The scattering parameter of the finite-range potential (1 − r⁴)²/r in two dimensions, |m| = 1, bounded by its Born series

In the continuum in two dimensions, H = −∇² + g v(r) (ħ = 1, mass ½), with v(r) = (1 − r⁴)²/r for r < 1 and v = 0 beyond. At zero energy and |m| = 1 the radial function R approaches r − a/r. How tightly do N Born terms confine a at g = 60 and g = −3.2, and what changes with |m| = 2?

Bounds are rounded outwards (lower ones down, upper ones up), as is the limit on the eigenvalues x, but coefficients in formulas go to the nearest. Percentages, except shares of μ, come from the printed numbers.

Expand R/r = Σ(−g)ⁿfₙ from the free solution f₀ = 1. Later orders are bounded and solve −fₙ₊₁″ − 3fₙ₊₁′/r = v fₙ with fₙ₊₁′(1) = −2fₙ₊₁(1). Then a = m₀g − m₁g² + m₂g³ − …, with mₙ = fₙ₊₁(1).

v f₀ = 1/r − 2r³ + r⁷
f₁ = 16/45 − r/3 + 2r⁵/35 − r⁹/99
m₀ = 16/231 ≈ 0.06926407
v f₁ = 16/(45r) − 1/3 − 32r³/45 + 76r⁴/105 + 16r⁷/45 − 1586r⁸/3465 + 268r¹²/3465 − r¹⁶/99
f₂ = 90592/1091475 − 16r/135 + r²/24 + 32r⁵/1575 − 19r⁶/1260 − 16r⁹/4455 + 793r¹⁰/207900 − 67r¹⁴/194040 + r¹⁸/35640
m₁ = 313/27720 ≈ 0.01129149
m₂ ≈ 0.002038155, m₃ ≈ 0.0003767313, m₄ ≈ 0.00007009231, m₅ ≈ 0.00001306616, m₆ ≈ 2.437139×10⁻⁶

These are moments of a positive measure μ on the eigenvalues x of the Birman–Schwinger kernel K = √v (−∇²)⁻¹ √v, and a = ∫ g dμ/(1 + gx). Here Tr K = 16/45 ≈ 0.35556 and Tr K² = 64/1617 ≈ 0.039579, which exceeds each x², so 0 < x < 1/5. For g > −5, Jensen's inequality for dμ shows that (16g/231)/(1 + 313g/1920) is below a for repulsion and above it for attraction. For x dμ it gives a ≤ 16g/231 − (313g²/27720)/(1 + 0.180504g). For (1 − 5x)dμ, whose mean is (m₁ − 5m₂)/(m₀ − 5m₁) ≈ 0.0859487, it gives a ≥ 0.0224577g/(1 + 0.0859487g) + 0.0468064g/(1 + g/5). With m₀m₂ − m₁² ≈ 0.000013673, m₀m₃ − m₁m₂ ≈ 3.0801×10⁻⁶ and m₁m₃ − m₂² ≈ 9.9783×10⁻⁸, the two-point Gauss rule sharpens the first formula to (16g/231 + 0.00431155g²)/(1 + 0.225269g + 0.00729766g²). Decimals are shown rounded, while these formulas, the Born sums and the bounds use unrounded ones. The tables use such rules for N moments, fixing nodes at the ends of the range as needed (Radau, Lobatto), and gaps are relative to a as found by direct integration.

At g = 60 the series diverges, its radius being below m₀/m₁ ≈ 6.134:
N | Born sum | lower | upper | gap
1 | 4.156 | 0.319 | 4.16 | 762%
2 | −36.49 | 0.385 | 1.029 | 128%
3 | 403.7 | 0.434 | 0.720 | 57%
4 | −4479 | 0.482 | 0.641 | 32%
5 | 50030 | 0.486 | 0.522 | 7.1%
6 | −559600 | 0.5016 | 0.519 | 3.5%
7 | 6263000 | 0.5019 | 0.5053 | 0.67%
Direct integration (uncertified) gives 0.5041, so the upper bound has 86% of the slack at N = 4. The hard sphere's a ≤ 1 beats the upper bound up to N = 2.

At g = −3.2 the sector has no bound state, since 3.2 < 5:
N | Born sum | lower | upper | gap
1 | −0.2216 | −0.616 | −0.221 | 79%
2 | −0.3373 | −0.543 | −0.463 | 16%
3 | −0.4041 | −0.516 | −0.4953 | 4.1%
4 | −0.4436 | −0.5065 | −0.50158 | 0.98%
5 | −0.4671 | −0.50230 | −0.501865 | 0.087%
6 | −0.4811 | −0.501920 | −0.50188673 | 0.0066%
Direct integration (uncertified) gives −0.50188732, so the four-term sum misses by 12% and the Gauss rule by 0.061%.

With |m| = 2, R approaches r² − a/r², R/r² = Σ(−g)ⁿfₙ, f₀ = 1 and −fₙ₊₁″ − 5fₙ₊₁′/r = v fₙ with fₙ₊₁′(1) = −4fₙ₊₁(1):
v f₀ = 1/r − 2r³ + r⁷
f₁ = 8/45 − r/5 + 2r⁵/45 − r⁹/117
m₀ = 8/585 ≈ 0.01367521
v f₁ = 8/(45r) − 1/5 − 16r³/45 + 4r⁴/9 + 8r⁷/45 − 58r⁸/195 + 4r¹²/65 − r¹⁶/117
f₂ = 688/36855 − 8r/225 + r²/60 + 16r⁵/2025 − r⁶/135 − 8r⁹/5265 + 29r¹⁰/13650 − r¹⁴/4095 + r¹⁸/46332
m₁ = 1328/2027025 ≈ 0.0006551473
m₂ ≈ 0.00003852577, m₃ ≈ 2.414496×10⁻⁶
Now Tr K = 8/45 ≈ 0.17778 and Tr K² = 352/61425 ≈ 0.0057306, so 0 < x < 1/13.2. For g > −13.2, 0.00817367g/(1 + 0.0291624g) + 0.00550154g/(1 + 5g/66) ≤ a ≤ 8g/585 − (1328g²/2027025)/(1 + 0.0588047g). At g = 60 that is 0.237 ≤ a ≤ 0.300, around the integrated 0.2598, a gap of 24% instead of 57%. The Gauss rule (8g/585 + 0.000434428g²)/(1 + 0.0796752g + 0.000999854g²) gives a ≥ 0.2542. Numerically, the largest x is 1/15.31 instead of 1/5.360, and its share of μ 61% instead of 83%.